Ground-state bootstrap of a ring of double wells with one diagonal

On the whole of ℝ⁴, with ħ = 1, H = ½(p_x² + p_y² + p_z² + p_w²) + V and
  V = −0.5(x² + y² + z² + w²) + (x⁴ + y⁴ + z⁴ + w⁴) + 0.5(xw + xy + xz + yz + zw) + 0.5(x + y + z + w).
Bound the ground energy E₀ on both sides.

Bounds, including derived ones, are rounded outwards (lower ones down, upper ones up). Widths, growth factors and percentages come from the printed numbers, and keep two significant digits.

Expanded, V = x⁴ + y⁴ + z⁴ + w⁴ − 0.5x² + 0.5xy + 0.5xz + 0.5xw − 0.5y² + 0.5yz − 0.5z² + 0.5zw − 0.5w² + 0.5x + 0.5y + 0.5z + 0.5w. The ground state is invariant under (y, w) → (w, y) and (x, z) → (z, x). The partial derivatives of V are
  V_x = 4x³ − x + 0.5y + 0.5z + 0.5w + 0.5
  V_y = 4y³ + 0.5x − y + 0.5z + 0.5
  V_z = 4z³ + 0.5x + 0.5y − z + 0.5w + 0.5
  V_w = 4w³ + 0.5x + 0.5z − w + 0.5
Stationarity, ⟨[H, O]⟩ = 0, gives
  O = xp_x: ⟨p_x²⟩ = 4⟨x⁴⟩ − ⟨x²⟩ + 0.5⟨xy⟩ + 0.5⟨xz⟩ + 0.5⟨xw⟩ + 0.5⟨x⟩
  O = yp_y: ⟨p_y²⟩ = 4⟨y⁴⟩ + 0.5⟨xy⟩ − ⟨y²⟩ + 0.5⟨yz⟩ + 0.5⟨y⟩
  O = p_x: 4⟨x³⟩ − ⟨x⟩ + 0.5⟨y⟩ + 0.5⟨z⟩ + 0.5⟨w⟩ + 0.5 = 0
  O = p_y: 4⟨y³⟩ + 0.5⟨x⟩ − ⟨y⟩ + 0.5⟨z⟩ + 0.5 = 0
  O = xp_y − yp_x: −4⟨x³y⟩ + 4⟨xy³⟩ + 0.5⟨x²⟩ + 0.5⟨xz⟩ − 0.5⟨y²⟩ − 0.5⟨yz⟩ − 0.5⟨yw⟩ + 0.5⟨x⟩ − 0.5⟨y⟩ = 0
  O = xp_w − wp_x: −4⟨x³w⟩ + 4⟨xw³⟩ + 0.5⟨x²⟩ + 0.5⟨xz⟩ − 0.5⟨yw⟩ − 0.5⟨zw⟩ − 0.5⟨w²⟩ + 0.5⟨x⟩ − 0.5⟨w⟩ = 0
So E₀ = ⟨ε⟩, with ε = 3x⁴ + 3y⁴ + 3z⁴ + 3w⁴ − x² + xy + xz + xw − y² + yz − z² + zw − w² + 0.75x + 0.75y + 0.75z + 0.75w.

Every state has ⟨O†O⟩ ≥ 0, and the ground state also has ⟨O†[H, O]⟩ ≥ 0, as O cannot lower its energy. For O = ∂_x + W, with a polynomial W, these are ⟨P⟩ ≥ 0 and ⟨N⟩ ≥ 0, where
  P = xV_x + W² − W_x, N = ½V_xx − 2WV_x + 0.5|∇W|², and likewise in the other variables.

From below:
  O = ∂_x + 0.2 + x + 0.2y + 0.2z + 0.2w − 0.3x² + 0.1y² + 0.1w²: P₁ = 4.09x⁴ − 0.06x²y² − 0.06x²w² + 0.01y⁴ + 0.02y²w² + 0.01w⁴ − 0.6x³ − 0.12x²y − 0.12x²z − 0.12x²w + 0.2xy² + 0.2xw² + 0.04y³ + 0.04y²z + 0.04y²w + 0.04yw² + 0.04zw² + 0.04w³ − 0.12x² + 0.9xy + 0.9xz + 0.9xw + 0.08y² + 0.08yz + 0.08yw + 0.04z² + 0.08zw + 0.08w² + 1.5x + 0.08y + 0.08z + 0.08w − 0.96
  O = ∂_y + 0.2 + 0.2x + y + 0.2z − 0.1w + 0.1x² − 0.3y² + 0.1z²: P₂ = 0.01x⁴ − 0.06x²y² + 0.02x²z² + 4.09y⁴ − 0.06y²z² + 0.01z⁴ + 0.04x³ + 0.2x²y + 0.04x²z − 0.02x²w − 0.12xy² + 0.04xz² − 0.6y³ − 0.12y²z + 0.06y²w + 0.2yz² + 0.04z³ − 0.02z²w + 0.08x² + 0.9xy + 0.08xz − 0.04xw − 0.12y² + 0.9yz − 0.2yw + 0.08z² − 0.04zw + 0.01w² + 0.08x + 1.5y + 0.08z − 0.04w − 0.96
  O = ∂_z + 0.2 + 0.2x + 0.2y + z + 0.2w + 0.1y² − 0.3z² + 0.1w²: P₃ = 0.01y⁴ − 0.06y²z² + 0.02y²w² + 4.09z⁴ − 0.06z²w² + 0.01w⁴ + 0.04xy² − 0.12xz² + 0.04xw² + 0.04y³ + 0.2y²z + 0.04y²w − 0.12yz² + 0.04yw² − 0.6z³ − 0.12z²w + 0.2zw² + 0.04w³ + 0.04x² + 0.08xy + 0.9xz + 0.08xw + 0.08y² + 0.9yz + 0.08yw − 0.12z² + 0.9zw + 0.08w² + 0.08x + 0.08y + 1.5z + 0.08w − 0.96
  O = ∂_w + 0.2 + 0.2x − 0.1y + 0.2z + w + 0.1x² + 0.1z² − 0.3w²: P₄ = 0.01x⁴ + 0.02x²z² − 0.06x²w² + 0.01z⁴ − 0.06z²w² + 4.09w⁴ + 0.04x³ − 0.02x²y + 0.04x²z + 0.2x²w + 0.04xz² − 0.12xw² − 0.02yz² + 0.06yw² + 0.04z³ + 0.2z²w − 0.12zw² − 0.6w³ + 0.08x² − 0.04xy + 0.08xz + 0.9xw + 0.01y² − 0.04yz − 0.2yw + 0.08z² + 0.9zw − 0.12w² + 0.08x − 0.04y + 0.08z + 1.5w − 0.96
  ε − 0.5P₁ − 0.5P₂ − 0.5P₃ − 0.5P₄ = 0.945x⁴ + 0.06x²y² − 0.02x²z² + 0.06x²w² + 0.945y⁴ + 0.06y²z² − 0.02y²w² + 0.945z⁴ + 0.06z²w² + 0.945w⁴ + 0.26x³ − 0.03x²y + 0.02x²z − 0.03x²w − 0.06xy² + 0.02xz² − 0.06xw² + 0.26y³ − 0.06y²z − 0.07y²w − 0.03yz² − 0.07yw² + 0.26z³ − 0.03z²w − 0.06zw² + 0.26w³ − 1.04x² + 0.08xy + 0.02xz + 0.08xw − 1.025y² + 0.08yz + 0.12yw − 1.04z² + 0.08zw − 1.025w² − 0.12x − 0.06y − 0.12z − 0.06w + 1.92
This is 0.6 plus a sum of squares, whose exact Gram matrix has size 10.
Hence E₀ ≥ 0.6.

From above:
  O = ∂_x + 2.7x: N₅ = −21.6x⁴ + 11.4x² − 2.7xy − 2.7xz − 2.7xw − 2.7x + 3.145
  O = ∂_y + 2.6y: N₆ = −20.8y⁴ − 2.6xy + 11.2y² − 2.6yz − 2.6y + 2.88
  O = ∂_z + 2.7z: N₇ = −21.6z⁴ − 2.7xz − 2.7yz + 11.4z² − 2.7zw − 2.7z + 3.145
  O = ∂_w + 2.6w: N₈ = −20.8w⁴ − 2.6xw − 2.6zw + 11.2w² − 2.6w + 2.88
  −ε − 0.2N₅ − 0.2N₆ − 0.2N₇ − 0.2N₈ + 0.1V_x + 0.1V_y + 0.1V_z + 0.1V_w = 1.32x⁴ + 1.16y⁴ + 1.32z⁴ + 1.16w⁴ + 0.4x³ + 0.4y³ + 0.4z³ + 0.4w³ − 1.28x² + 0.06xy + 0.08xz + 0.06xw − 1.24y² + 0.06yz − 1.28z² + 0.06zw − 1.24w² − 0.16x − 0.23y − 0.16z − 0.23w − 2.21
This is −3.76 plus a sum of squares, whose exact Gram matrix has size 9.
Hence E₀ ≤ 3.76.

Give weight 1 to x, y, z and w and weight 2 to each momentum. Both conditions, for all O up to a total weight, and stationarity, for products of two such O, form a semidefinite program in the moments. Its least and greatest ⟨H⟩ bound E₀, and its duals are checked exactly. The width between the bounds is relative to the zero-point energy, E₀ − min V ≈ 2.88.

constraints | free moments | lower | upper | width | seconds
⟨V⟩ with position moments only | 29 | −1.0045 | none | — | 0.03
weight 2, without ⟨O†[H, O]⟩ ≥ 0 | 26 | 0.79 | none | — | 0.04
weight 2 (19 operators) | 40 | 0.79 | 3.33 | 0.88 | 0.07
weight 3 (55 operators) | 140 | 1.858 | 2.06 | 0.070 | 1
weight 4 (140 operators) | 332 | 1.87922 | 1.8846 | 0.0019 | 33

Trial states give E₀ ≤ 1.918 (Hartree product) and E₀ ≤ 1.87936 (15 oscillator states a variable). The bootstrap's upper bound passes the first at weight 4.

With constraints left out at weight 3, each bound's distance from the opposite end of the best interval, [1.87922, 1.87936], grows by the factor in brackets:

restriction | lower | upper
no O above weight 2 mixes variables | 1.856 (×1.1) | 2.09 (×1.2)
⟨O†O⟩ only without momenta | −0.52 (×110) | 3.28 (×7.7)
⟨O†[H, O]⟩ ≥ 0 only to weight 2, stationarity kept | 0.79 (×51) | 3.33 (×8.0)
⟨O†O⟩ only to weight 2 | 0.79 (×51) | 3.30 (×7.9)
no O of weight 3 acts on y or w | 1.34 (×25) | 2.71 (×4.6)

The same constraints bound other means. The further columns are uncertified.

mean of | certified at weight 3 | a loose optimum at weight 2, without ⟨O†[H, O]⟩ ≥ 0 | Hartree product state
x | [−0.163, −0.080] | −0.070 | −0.12
y | [−0.214, −0.122] | −0.080 | −0.16
x² | [0.320, 0.368] | 0.54 | 0.34
y² | [0.328, 0.375] | 0.54 | 0.35
xy | [−0.036, 0.006] | −0.10 | 0.019
yw | [0.008, 0.073] | 0.078 | 0.026
x⁴ | [0.299, 0.337] | 0.31 | 0.30
p_x² | [0.803, 0.886] | 0.52 | 0.81

O = x − z + 0.06x² − 0.02xy − 0.02xw + 0.02yz − 0.06z² + 0.02zw − 0.13x³ + 0.02x²y + 0.02x²w − 0.02yz² + 0.13z³ − 0.02z²w has zero mean, ⟨O[H, O]⟩ ≤ 0.7987 and ⟨O²⟩ ≥ 0.4884, so E₁ − E₀ ≤ 1.636 (diagonalization gives 1.276). The variance of x is at least 0.293, so the dipole sum rule makes its polarizability at least 4 × 0.293² ≥ 0.343. A Gaussian with variances 0.3, 0.3, 0.3 and 0.3, centred at (−0.11, −0.15, −0.11, −0.15), gives E₀ ≤ 2.017, above the best upper bound by 4.8% of the zero-point energy.